Extended Bose–Hubbard model on the honeycomb lattice with second neighbours at fixed chemical potential: moment bootstrap

Each site of the infinite honeycomb lattice with second neighbours (short bonds to first and long bonds to second neighbours) holds any number of bosons, n = b†b. A site has 3 short bonds and 6 long bonds.
H = −Σ_short (b_i†b_j + h.c.) − 0.1 Σ_long (b_i†b_j + h.c.) + Σ_short n_i n_j + 0.1 Σ_long n_i n_j + 4 Σ n_i(n_i − 1) − 5 Σ n_i.
Bound e, the lowest energy per site over all particle numbers.

Bounds and proved ranges are rounded outwards (lower ends down, upper ends up). Gaps come from the rounded bounds.

For a first lower bound, dropping (b_i − b_j)†(b_i − b_j) ≥ 0 and n_i n_j ≥ 0 from every bond leaves 4n(n − 1) − 8.6n on each site. For n = 0, 1, 2, … this convex function starts 0, −8.6, −9.2, −1.8, 13.6, so e ≥ −9.2.

Trial states give the upper bounds −4.411 from a mean-field product with ⟨n⟩ = 0.95 and |⟨b⟩| = 0.86; −4.504 from a product of clusters of 4 sites.

The bootstrap works with the moments of a large periodic lattice's ground state, which stays a ground state when averaged over the space group, complex conjugation and the global phase. Let 1 be a neighbour of site 0 across a short bond and 2 be a neighbour across a long bond, and average over the choices. Then
e = −5⟨n⟩ + 4⟨b†²b²⟩ − 3⟨b₀†b₁⟩ − 0.6⟨b₀†b₂⟩ + (3/2)⟨n₀n₁⟩ + 0.3⟨n₀n₂⟩.
Minimizing this under constraints that the ground state obeys gives a lower bound. For any operators O, the matrix ⟨O†O′⟩ is positive (positivity), and ⟨[H, O]⟩ = 0 (stationarity). As no O can lower the energy, the matrix G(O, O′) = ½⟨O†[H, O′] + O′†[H, O]⟩ is positive too (stability). For example,
G(b, b) = 5⟨n⟩ − 8⟨b†²b²⟩ + 3⟨b₀†b₁⟩ + 0.6⟨b₀†b₂⟩ − 3⟨n₀n₁⟩ − 0.6⟨n₀n₂⟩
G(b†, b†) = −5 + 14.6⟨n⟩ + 8⟨b†²b²⟩ − 3⟨b₀†b₁⟩ − 0.6⟨b₀†b₂⟩ + 3⟨n₀n₁⟩ + 0.6⟨n₀n₂⟩
G(n, n) = 3⟨b₀†b₁⟩ + 0.6⟨b₀†b₂⟩
G(b², b²) = 2⟨b†²b²⟩ − 16⟨b†³b³⟩ + 6⟨b₀†²b₀b₁⟩ + 1.2⟨b₀†²b₀b₂⟩ − 6⟨b₀†²b₁†b₀²b₁⟩ − 1.2⟨b₀†²b₂†b₀²b₂⟩
G(b†b², b†b²) = −3⟨b†²b²⟩ − 19⟨b†³b³⟩ − 8⟨b†⁴b⁴⟩ + 6⟨b₀†²b₀b₁⟩ + 1.2⟨b₀†²b₀b₂⟩ − 3⟨b₀†²b₁†b₀²b₁⟩ − 0.6⟨b₀†²b₂†b₀²b₂⟩ + 3⟨b₀†³b₀²b₁⟩ + 0.6⟨b₀†³b₀²b₂⟩ − 3⟨b₀†³b₁†b₀³b₁⟩ − 0.6⟨b₀†³b₂†b₀³b₂⟩
G(b†², b†²) = −4 + 102.4⟨n⟩ + 94⟨b†²b²⟩ + 16⟨b†³b³⟩ − 12⟨b₀†b₁⟩ − 2.4⟨b₀†b₂⟩ + 24⟨n₀n₁⟩ + 4.8⟨n₀n₂⟩ − 6⟨b₀†²b₀b₁⟩ − 1.2⟨b₀†²b₀b₂⟩ + 6⟨b₀†²b₁†b₀²b₁⟩ + 1.2⟨b₀†²b₂†b₀²b₂⟩
G(b, b†b²) = −3⟨b†²b²⟩ − 8⟨b†³b³⟩ + 3⟨b₀†²b₀b₁⟩ + 0.6⟨b₀†²b₀b₂⟩ − 3⟨b₀†²b₁†b₀²b₁⟩ − 0.6⟨b₀†²b₂†b₀²b₂⟩

The first rung is positivity for the operators 1, b₀², b₀³, and b, b† and n on site 0 and its 9 neighbours. Later rungs add stationarity and stability, which grow with the moments in use, and these groups of operators with their adjoints (not counting any that the first rung has):
hops (18 operators): b_i†b_j, n_j on bonds at site 0
cubics (92 operators): b_i, n_i b_i, n_i b_j, b_i†b_j² on the hops' bonds
pairs (37 operators): b_i², b_i b_j there
quartics (55 operators): b_i†²b_i², b_i†²b_i b_j, n_i n_j there
integers: ⟨O†(n₀ − m)(n₀ − m − 1)O′⟩ is positive, for m = 0…3 and O of degree 2 or less
Each dual certificate is checked in interval arithmetic. Its residual is controlled by a priori bounds ⟨b†ᵏbᵏ⟩ ≤ 2.1, 2.3, 1.7, 1.5, … for k = 1, 2, …, which follow from G(bᵏ, bᵏ) ≥ 0.

Each row keeps the earlier constraints. Where there was a choice, the first column shows the gap that each candidate would leave, and the best was taken. Gaps to −4.504 are relative to the size of the best trial state's hopping energy, which is 2.68.
gap if added | added | moments | largest matrix | e ≥ | gap | seconds (other candidates excluded)
– | first rung | 15 | 11 | −6.844 | 87% | 0.03
– | stationarity and stability | 68 | 11 | −6.844 | 87% | 0.04
hops 21%, cubics 21%, pairs 87%, quartics 86%, integers 86% | hops | 452 | 29 | −5.063 | 21% | 0.5
cubics 13%, pairs 14%, quartics 12%, integers 21% | quartics | 1034 | 84 | −4.825 | 12% | 4
cubics 10%, pairs 11%, integers 11% | cubics | 3357 | 84 | −4.776 | 10% | 52
pairs 10%, integers 9.9% | integers | 3357 | 84 | −4.769 | 9.9% | 51
– | pairs | 3361 | 84 | −4.767 | 9.8% | 83
The last rung has 97 stationarity equations. Its gap is 14% without stability, 13% without hops, 11% without quartics, 10% without cubics, 10% without integers, 9.9% without pairs and 9.9% without stationarity.

Some optimal moments of the first and last rungs follow. They are uncertified, and quantities at an optimum use their unrounded values. Extremizing a moment on the last rung, with the energy held below the best trial state's, proves a range for it. A dash marks a first-rung moment that isn't in e, or a range that wasn't calculated.
moment | first rung | last rung | proved range
⟨n⟩ | 1.09 | 0.97 | 0.84 to 1.08
⟨b†²b²⟩ | 0.09 | 0.33 | 0.16 to 0.47
⟨b₀†b₁⟩ | 1.09 | 0.79 | 0.58 to 0.88
⟨b₀†b₂⟩ | 1.086 | 0.727 | –
⟨n₀n₁⟩ | 1.180 | 0.861 | –
⟨b†³b³⟩ | – | 0.044 | –
At the last optimum, G(b, b†b²)² ≤ G(b, b) G(b†b², b†b²) reads 0.505² ≤ 1.87 × 0.916. The bounds leave open whether the density is exactly 1. In all, −4.767 ≤ e ≤ −4.504. Fitted to the last rung's moments, the operator A ≈ b₀ + 0.042n₀b₀ − 1.2 Σ_short b_j + 0.98 Σ_long b_j − 0.37n₀ Σ_short b_j − 0.021n₀ Σ_long b_j − 2.27 Σ_short n_j b_j + 0.52 Σ_long n_j b_j has ⟨A†A⟩ = 0.0010 before rounding, against 0.97 for its first term alone, so its square is a nearly tight constraint.

With stationarity, stability, hops, quartics and cubics added, at other chemical potentials:
coefficient of Σ n | e ≥ | trial state's e | ⟨n⟩
−1 | −1.61 | −1.41 | 0.45 to 0.71
−3 | −3.02 | −2.76 | 0.64 to 0.92
−7 | −6.89 | −6.59 | 0.99 to 1.27
−9 | −9.36 | −9.03 | 1.17 to 1.44